Sums of squares for the transverse-field Ising chain

Each site n ∈ ℤ has a spin ½, with Pauli matrices Xₙ, Yₙ, Zₙ, and

H = Σₙ [−XₙXₙ₊₁ − 2 Zₙ].

Bound the ground-state energy per site, e, by writing H as a constant plus squares.

Bounds are rounded outwards (lower ones down, upper ones up), but values after ≈ are rounded to the nearest. Gaps come from the printed numbers, unless stated otherwise.

Term by term, e ≥ −3. Anticommuting terms do better: (−X₁X₂ − 2Z₁)² = 5, so e ≥ −√5 ≥ −2.237.

A square A†A has a nonnegative mean, and a Pauli string's lies in [−1, 1]. Write ≃ for equality once summed over translates.
A = 8 − 7Z₂ − 2X₁X₂ − 2X₂X₃ has A†A = 121 − 112Z₂ − 32X₁X₂ − 32X₂X₃ + 8X₁X₃ ≃ 121 − 112Z₁ − 64X₁X₂ + 8X₁X₃.
B = 2 + 2X₂X₃ − 8X₁X₃ − 7iY₁X₃ has B†B = 121 − 112Z₁ − 32X₁X₂ + 8X₂X₃ − 32X₁X₃ ≃ 121 − 112Z₁ − 24X₁X₂ − 32X₁X₃.
The summand of H is then ≃ (1/70) A†A + (1/280) B†B − 121/56, so e ≥ −121/56 ≈ −2.1607.

Matrix-product states of bond dimension χ give e ≤ −2.127051 (χ = 2) and −2.127088 (χ = 4 to 32). From its unrounded means, the best has ⟨A†A⟩ = 0.60 and ⟨B†B⟩ = 7.02. With their weights these contribute 0.0086 + 0.0251 = 0.0337, which up to rounding is its excess over −121/56. The best product state found has −2.000000, which puts the correlation energy at about 0.127088. Gaps to −2.127088 below are fractions of that.

A semidefinite program finds the best squares built from all strings, of limited length, in a window of sites, with leftover terms of H bounded by their size:

most factors | most sites spanned | window | strings | e ≥ | gap | time
1 | 1 | 4 | 13 | −2.141 | 11% | 0.02 s
1 | 1 | 12 | 37 | −2.1316 | 3.6% | 0.03 s
2 | 2 | 4 | 40 | −2.1358 | 6.9% | 0.02 s
2 | 2 | 10 | 112 | −2.12722 | 0.10% | 0.1 s
2 | 3 | 6 | 100 | −2.1283 | 0.95% | 0.1 s
3 | 3 | 4 | 112 | −2.1358 | 6.9% | 0.07 s
3 | 3 | 6 | 208 | −2.1283 | 0.95% | 0.6 s
2 | 3 | 10 | 184 | −2.127125 | 0.029% | 0.6 s
3 | 3 | 8 | 304 | −2.12728 | 0.15% | 4 s
3 | 4 | 6 | 397 | −2.1283 | 0.95% | 3 s

So −2.127125 ≤ e ≤ −2.127088. The lower bound comes from the row (2, 3, 10), by a separate certificate that is not printed. The row (2, 3, 10) falls from −2.127125 to −2.127175 when the squares may not use Yₙ anywhere and −2.127160 without Xₙ. Dropping XₙXₙ₊₁, ZₙYₙ₊₁, YₙZₙ₊₁, ZₙXₙ₊₁, XₙZₙ₊₁ or XₙYₙ₊₁ alone widens its unrounded gap by under 9%. Other strings, which it uses no more than these, were not tested.

uncertified mean | best row's optimum | trial state
XₙXₙ₊₁ | 0.259 | 0.259
Zₙ | 0.934 | 0.934
XₙXₙ₊₂ | 0.099 | 0.098